A particle in a floor plan of ten rectangles

· · A B ·
C D E F G
H · I J ·

The columns are 4, 4, 3, 1 and 2 wide, and the rows, from the top, 1, 1 and 2 high. Bound the lowest eigenvalue λ of the continuum −∇² in the lettered region, with ψ = 0 on its walls. How much does λ rise when one rectangle is removed?

Bounds, including those on each rise, are rounded outwards (lower ones down, upper ones up). Gaps and rises come from the printed bounds.

Enlarging the region lowers λ, so the enclosing 14×4 box gives λ ≥ π²(1/196 + 1/16) ≥ 0.6672. Rounding it into a disc of the same area 34 also lowers it (Faber–Krahn), so λ ≥ 2.4048²π/34 ≥ 0.5343. Along a wall-to-wall chord of length ℓ, the kinetic energy is at least π²/ℓ² per unit probability. Summed over the axis-parallel chords through a point, 1/ℓ² is 1/196 + 1/16 = 53/784 in E and F; 1/196 + 1/9 = 205/1764 in C; 1/16 + 1/16 = 1/8 in A, B, I and J; 1/16 + 1/9 = 25/144 in H; 1/196 + 1 = 197/196 in D and G. So λ ≥ 53π²/784 ≥ 0.6672.

The inscribed 4×4 rectangle ABEFIJ gives λ ≤ π²/8 ≤ 1.234. A better trial state mixes the normalized ground states of two rectangles, each extended by zero: u₁ on ABEFIJ (4×4, level 1.234) and u₂ on CDEFG (14×1, level 9.920). Where they overlap, (∫uᵢuⱼ, ∫∇uᵢ·∇uⱼ) is (0.302, 0.202) for u₁u₂. These are rounded to the safe side, and ψ = 50u₁ + u₂ has ∫ψ² ≥ 2531.2 and ∫|∇ψ|² ≤ 3115.12, so λ ≤ 1.231.

Hersch's method gives each shared edge its own number p, and adds p∫ψ² over that edge to the energy on one side and −p∫ψ² on the other, which changes nothing in total. Each rectangle then separates into intervals with these Robin coefficients at their ends (∞ at walls), and λ is at least the lowest rectangle's level. The table gives each interval's two coefficients and its ground state, with rounded constants and coordinates measured within the rectangle, and adds up the exact levels, each rounded down.

rectangle | x ends: ground state | y ends: ground state | level ≥
A | (∞, 0.68): sin(0.766x) | (−0.8, ∞): sin(0.759(1−y)) | 0.586 + 0.576 = 1.162
B | (−0.68, ∞): sin(0.949(1−x)) | (−0.91, ∞): sin(0.515(1−y)) | 0.900 + 0.265 = 1.165
C | (∞, −1.19): sinh(1.19x) | (0.06, ∞): sin(1.61(1−y)) | −1.416 + 2.585 = 1.169
D | (1.19, −2.95): cosh(2.95x + 0.43) | (∞, ∞): sin(πy) | −8.703 + 9.869 = 1.166
E | (2.95, 0.63): sin(0.693x + 0.23) | (0.05, 0.8): cos(0.828y − 0.060) | 0.479 + 0.686 = 1.165
F | (−0.63, 2.95): sin(0.508(1−x) + 0.17) | (0.19, 0.91): cos(0.957y − 0.20) | 0.258 + 0.914 = 1.172
G | (−2.95, ∞): sinh(2.95(2−x)) | (∞, ∞): sin(πy) | −8.703 + 9.869 = 1.166
H | (∞, ∞): sin(πx/4) | (∞, −0.06): sin(0.745y) | 0.616 + 0.555 = 1.171
I | (∞, 0.73): sin(0.775x) | (∞, −0.05): sin(0.752y) | 0.601 + 0.565 = 1.166
J | (−0.73, ∞): sin(0.876(1−x)) | (∞, −0.19): sin(0.641y) | 0.767 + 0.411 = 1.178

Hence λ ≥ 1.162, set by A. Subdividing tightens this. Each row below uses the optimal p on its grid for the lower bound, and Rayleigh–Ritz with piecewise biquadratic functions for the upper one. Graded parts grow as 1:3:5:… from both ends.

parts per side | numbers p | functions | lower | upper | gap/upper | time
1 | 11 | 23 | 1.167 | 1.212 | 3.7% | 10 ms
2 equal | 62 | 125 | 1.172 | 1.198 | 2.2% | 20 ms
4 equal | 284 | 569 | 1.180 | 1.194 | 1.2% | 50 ms
8 equal | 1208 | 2417 | 1.1852 | 1.1916 | 0.54% | 0.2 s
8 graded | 1208 | 2417 | 1.1883 | 1.1909 | 0.22% | 0.3 s
16 graded | 4976 | 9953 | 1.18996 | 1.19070 | 0.062% | 0.8 s

The certificate's 1.162 closes 95% of the gap between the chords' 0.6672 and the upper bound 1.19070.

Removing a rectangle can only raise λ. The same method encloses the new level, here for six of the rectangles, favouring the well-occupied ones, beside the (uncertified) probability that each held before. Rises are measured from [1.18996, 1.19070].

removed | probability | lower | upper | rise
A (with p not converged) | 8.4% | 1.27 | 1.69 | 6.6% to 43%
B | 0.9% | 1.315 | 1.318 | 10% to 11%
C, which cuts off H | <0.1% | 1.189 | 1.191 | at most 0.088%
E, which cuts off CDH | 38% | 1.703 | 1.705 | 43% to 44%
I | 44% | 1.703 | 1.705 | 43% to 44%
J | 4.6% | 1.529 | 1.534 | 28% to 29%